The ground-state spin of Fe₆ as a 6-site fragment of the face-centred cubic lattice

All 6 sites are Fe³⁺ (s = 5/2). H = Σ J Sᵢ·Sⱼ over 10 bonds (model values, cm⁻¹):
J = 30 on 1–3, 1–4, 2–6, 3–4, 5–6
J = 20 on 1–2, 1–5, 2–4, 2–5, 4–5
Without diagonalizing, which total spin from 0 to 15 has the least energy E(S)? M is the total Sᶻ.

Bounds are rounded outwards (lower ones down, upper ones up). Differences and the percentage come from the printed bounds.

Lieb–Mattis fails on the loop 1–2–4–1, with its 3 antiferromagnetic bonds. A best collinear state turns 2, 3, 5 down and frustrates 1–4, 2–5, for an energy −1562.5 + 2×312.5 = −937.5 and |M| = 0.

S(A) sums the spins on the sites A, and a ⊗ b → c gives the sizes of two spins and of their sum. In a coupled state Sᵢ acts as gᵢS(A) (projection theorem), with g = 1 at first. Joining A to B adds the energy K times the product S(A)·S(B), where K = Σ J gᵢgⱼ over the bonds between them:
  Align S(1,4,6) to 15/2: g = 1/3, inner bonds 30×6.25 = 187.5.
  Align S(2,3,5) to 15/2: g = 1/3, inner bonds 20×6.25 = 125.
  S(1,4,6) with S(2,3,5), 15/2 ⊗ 15/2 → 0: product (0 − 63.75 − 63.75)/2 = −63.75, K = 4×20×(1/3)×(1/3) + 4×30×(1/3)×(1/3) = 200/9, energy −4250/3.
So min E ≤ 187.5 + 125 − 4250/3 = −6625/6, with S = 0. A matrix-product state certifies E(0) ≤ −1120.5. Any sector with a lower bound above that is out.

Split H − 95M into solvable pieces, whose minima add up to a lower bound. M′ is a piece's own M:
  20 S₁·S₃ − 40M′ is least at 5/2 ⊗ 5/2 → 1: 20×(−7.75) − 40×1 = −195; likewise S₃·S₄
  20 S₂·S₆ − 40M′ is least at 5/2 ⊗ 5/2 → 1: 20×(−7.75) − 40×1 = −195; likewise S₅·S₆
  10 S₆·S(2,5) − 15M′ is least at 5/2 ⊗ 5 → 5/2: 10×(−15) − 15×(5/2) = −187.5
  5 S(1,3,4)² − 15M′ is least at spin 1/2: 5×0.75 − 15×(1/2) = −3.75
  10 S(1,2,4,5)² − 40M′ is least at spin 1: 10×2 − 40×1 = −20
Bonds in several pieces get their full J: 20 + 10 = 30 on 1–3, 1–4, 2–6 (and bonds equivalent by symmetry). The pieces' fields total 2×40 + 15 = 95 on every site. Subtract the squares' s(s+1) terms, 481.25. The sum is −2×195 − 2×195 − 187.5 − 3.75 − 20 − 481.25 = −1472.5, so at M = S, E(S) ≥ −1472.5 + 95S. That reaches −1120.5 at S ≈ 3.71, and excludes S ≥ 4.

A moment bound minimizes ⟨H⟩ requiring only ⟨O†O⟩ ≥ 0 for spin polynomials O of a given degree (at degree 3, scalars and vectors on connected sites), and that S² acts as S(S+1) in the moments used. Optimality adds two facts about a sector's lowest state: ⟨[H, Sᵢ·Sⱼ×Sₖ]⟩ = 0, and ⟨[O, [H, O]]⟩ ≥ 0 for O = Σ c Sᵢ·Sⱼ. Certified bounds on E(S) (costs are for S = 0), with a dash where one wasn't run:
S | multiplets | degree 1 (8 moments, <0.1 s) ≥ | degree 2 (57, <0.1 s) ≥ | + optimality (57, <0.1 s) ≥ | + degree 3 (215, 1 s) ≥ | trial ≤
0 | 111 | −1312.6 | −1120.7 | −1120.7 | −1120.6 | −1120.5
1 | 315 | −1290.7 | −1098.7 | −1098.7 | −1098.3 | −1098.2
2 | 475 | −1247.0 | −1054.6 | – | – | –
3 | 575 | −1181.4 | −988.3 | – | – | –
The spins not listed are already excluded.

Degree 1 removes none; degree 2 removes S = 1, 2 and 3. E(0) is enclosed to 0.1 cm⁻¹ (0.0089% of 1120.5). So the ground state has S = 0, as the collinear state suggests. The lowest level of another spin lies between −1098.3 + 1120.5 = 22.2 and −1098.2 + 1120.6 = 22.4 cm⁻¹ higher.

Uncertified, symmetrized ⟨Sᵢ·Sⱼ⟩ at S = 0 in the last relaxation (trial state in brackets), for one bond of each symmetry class: −6.83 (−6.83) on 1–2, −7.39 (−7.39) on 1–3, 6.25 (6.25) on 1–4, 6.25 (6.25) on 2–5, −7.39 (−7.39) on 2–6.